Casimir bounds for Fe₁₀ as a supertetrahedron

Sites 1, 2, 3, 4 are Fe²⁺ (s = 2); sites 5…10 are Fe³⁺ (s = 5/2). H = Σ J Sᵢ·Sⱼ over 24 bonds (model values, cm⁻¹):
J = 60 on 5–6, 5–7, 5–8, 5–9, 6–7, 6–8, 6–10, 7–9, 7–10, 8–9, 8–10, 9–10
J = −4 on 1–5, 1–6, 1–7, 2–5, 2–8, 2–9, 3–6, 3–8, 3–10, 4–7, 4–9, 4–10
Bound E₀, the lowest of its 2.9×10⁷ energies, by splitting H into solvable pieces.

Bounds are rounded outwards (lower ones down, upper ones up). Gaps, the slack and its shares come from the printed numbers.

If H is a sum of pieces, E₀ is at least the sum of their lowest eigenvalues. S(A) sums the spins on the sites A, so S(A)² = Σ s(s+1) + 2Σ Sᵢ·Sⱼ. Two such spins of sizes a and b, coupled to c (written a ⊗ b → c), have S(A)·S(B) = [c(c+1) − a(a+1) − b(b+1)]/2. Images are under the 24 symmetries generated by (3 4)(6 7)(8 9), (2 3)(5 6)(9 10) and (1 2)(6 8)(7 9).

Minimizing each bond, E₀ ≥ −12×4×2×(5/2) − 12×60×(5/2)×(5/2 + 1) = −6540. That would need S₅·S(6,7,8,9) = −4×8.75 = −35, below its minimum −27.5.

A star is a site with some of its neighbours. A linear program shares the couplings among stars:
  30 S₅·S(6,7,8,9) ≥ −30×(5/2)×(10 + 1) = −825 [6 images]
  −4 S₁·S₅ ≥ −4×2×(5/2) = −20; likewise S₁·S₆, S₁·S₇, S₂·S₅, S₂·S₈, S₂·S₉, S₃·S₆, S₃·S₈, S₃·S₁₀, S₄·S₇, S₄·S₉ and S₄·S₁₀
Pairs in several pieces get their full J: 2×30 = 60 on 5–6 (and pairs equivalent by symmetry). So E₀ ≥ −6×825 − 12×20 = −5190. No weights do better: ⟨Sᵢ·Sⱼ⟩ = 5 on 1–5, 1–6, 1–7, 2–5, 2–8, 2–9, 3–6, 3–8, 3–10, 4–7, 4–9, 4–10; −6.875 on 5–6, 5–7, 5–8, 5–9, 6–7, 6–8, 6–10, 7–9, 7–10, 8–9, 8–10, 9–10 obeys all such inequalities at this energy. But it makes S(5,6,7)² = 26.25 + 2×(−3×6.875) = −15, below its minimum 0.75.

Adding triangles and tetrahedra:
  30 S(5,6,8)² ≥ 30×(1/2)×(3/2) = 22.5; likewise S(5,7,9)², S(6,7,10)² and S(8,9,10)²
  −4 S₁·S₅ ≥ −4×2×(5/2) = −20; likewise S₁·S₆, S₁·S₇, S₂·S₅, S₂·S₈, S₂·S₉, S₃·S₆, S₃·S₈, S₃·S₁₀, S₄·S₇, S₄·S₉ and S₄·S₁₀
Subtract the squares' s(s+1) terms, 360×8.75 = 3150. So E₀ ≥ 4×22.5 − 12×20 − 3150 = −3300. Bicliques such as S(5,10)·S(6,7,8,9) gain nothing.

S(A)², S(B)² and S(A)·S(B) commute, so mixed pieces are solvable too, bonded or not:
  19 S₅·S(6,7,8,9) + 4.5 S(6,7,8,9)² is least at 5/2 ⊗ 5 → 5/2: 19×(−15) + 4.5×30 = −150 [6 images]
  −4 S₁·S(5,6,7) + 2 S(5,6,7)² is least at 2 ⊗ 3/2 → 7/2: −4×3 + 2×3.75 = −4.5 [4 images]
  −36 S₅·S₁₀ ≥ −36×(5/2)×(5/2) = −225; likewise S₆·S₉ and S₇·S₈
Pairs in several pieces get their full J: 2×19 + 2×9 + 4 = 60 on 5–6; 4×9 − 36 = 0 on 5–10 (and pairs equivalent by symmetry). Subtract the squares' s(s+1) terms, 132×8.75 = 1155. So E₀ ≥ −6×150 − 4×4.5 − 3×225 − 1155 = −2748.

Any state's mean energy bounds E₀ from above. A collinear state with 7, 8 down frustrates 1–7, 2–8, 3–8, 4–7, 5–6, 5–9, 6–10, 9–10 and gives −8×375 − 8×20 + 4×20 + 4×375 = −1580. In a coupled state Sᵢ acts as gᵢS(A) (projection theorem), with g = 1 at first. Joining A to B adds the energy K times the product S(A)·S(B), where K = Σ J gᵢgⱼ over the bonds between them:
  Align S(5,10) to 5: g = 1/2.
  Align S(6,9) to 5: g = 1/2.
  Align S(7,8) to 5: g = 1/2.
  S₃ with S₄, 2 ⊗ 2 → 0: product (0 − 6 − 6)/2 = −6, K = 0, energy 0.
  S₁ with S₂, 2 ⊗ 2 → 0: product (0 − 6 − 6)/2 = −6, K = 0, energy 0.
  S(5,10) with S(6,9), 5 ⊗ 5 → 5: product (30 − 30 − 30)/2 = −15, K = 4×60×(1/2)×(1/2) = 60, energy −900; g scales by 1/2 and 1/2.
  S(5,6,9,10) with S(7,8), 5 ⊗ 5 → 0: product (0 − 30 − 30)/2 = −30, K = 8×60×(1/4)×(1/2) = 60, energy −1800.
So E₀ ≤ −900 − 1800 = −2700, with S = 0.

method | certified E₀ | relative gap to −2701.3
24 bonds | ≥ −6540.0 | 142%
+ 358 stars | ≥ −5190.0 | 92%
+ 24 triangles and tetrahedra | ≥ −3300.0 | 22%
+ 66 bicliques | ≥ −3300.0 | 22%
13 pieces as above | ≥ −2748.0 | 1.7%
SDP, ⟨O†O⟩ ≥ 0 for O linear in the spins (5 moments, <0.1 s) | ≥ −3153.3 | 17%
SDP, O quadratic (69 moments, <0.1 s) | ≥ −2703.1 | 0.067%
collinear | ≤ −1580.0 | 42%
coupled | ≤ −2700.0 | 0.048%
matrix-product state (80 multiplets kept, S = 4, 7 s) | ≤ −2701.3 | 0

Uncertified ⟨Sᵢ·Sⱼ⟩, averaged over images, in the matrix-product state (coupled state in brackets): 0.06 (0.00) on 1–5, −3.75 (−3.75) on 5–6. The last split's slack, −2701.3 + 2748 = 46.7, divides among its pieces by how far their means in that state (from unrounded correlations) exceed their minima:
piece | mean | minimum | share with images
−4 S₁·S(5,6,7) + 2 S(5,6,7)² | 6.83 | −4.5 | 97%
−36 S₅·S₁₀ | −224.77 | −225 | 1%
19 S₅·S(6,7,8,9) + 4.5 S(6,7,8,9)² | −149.90 | −150 | 1%
Rounding makes the shares total 99%.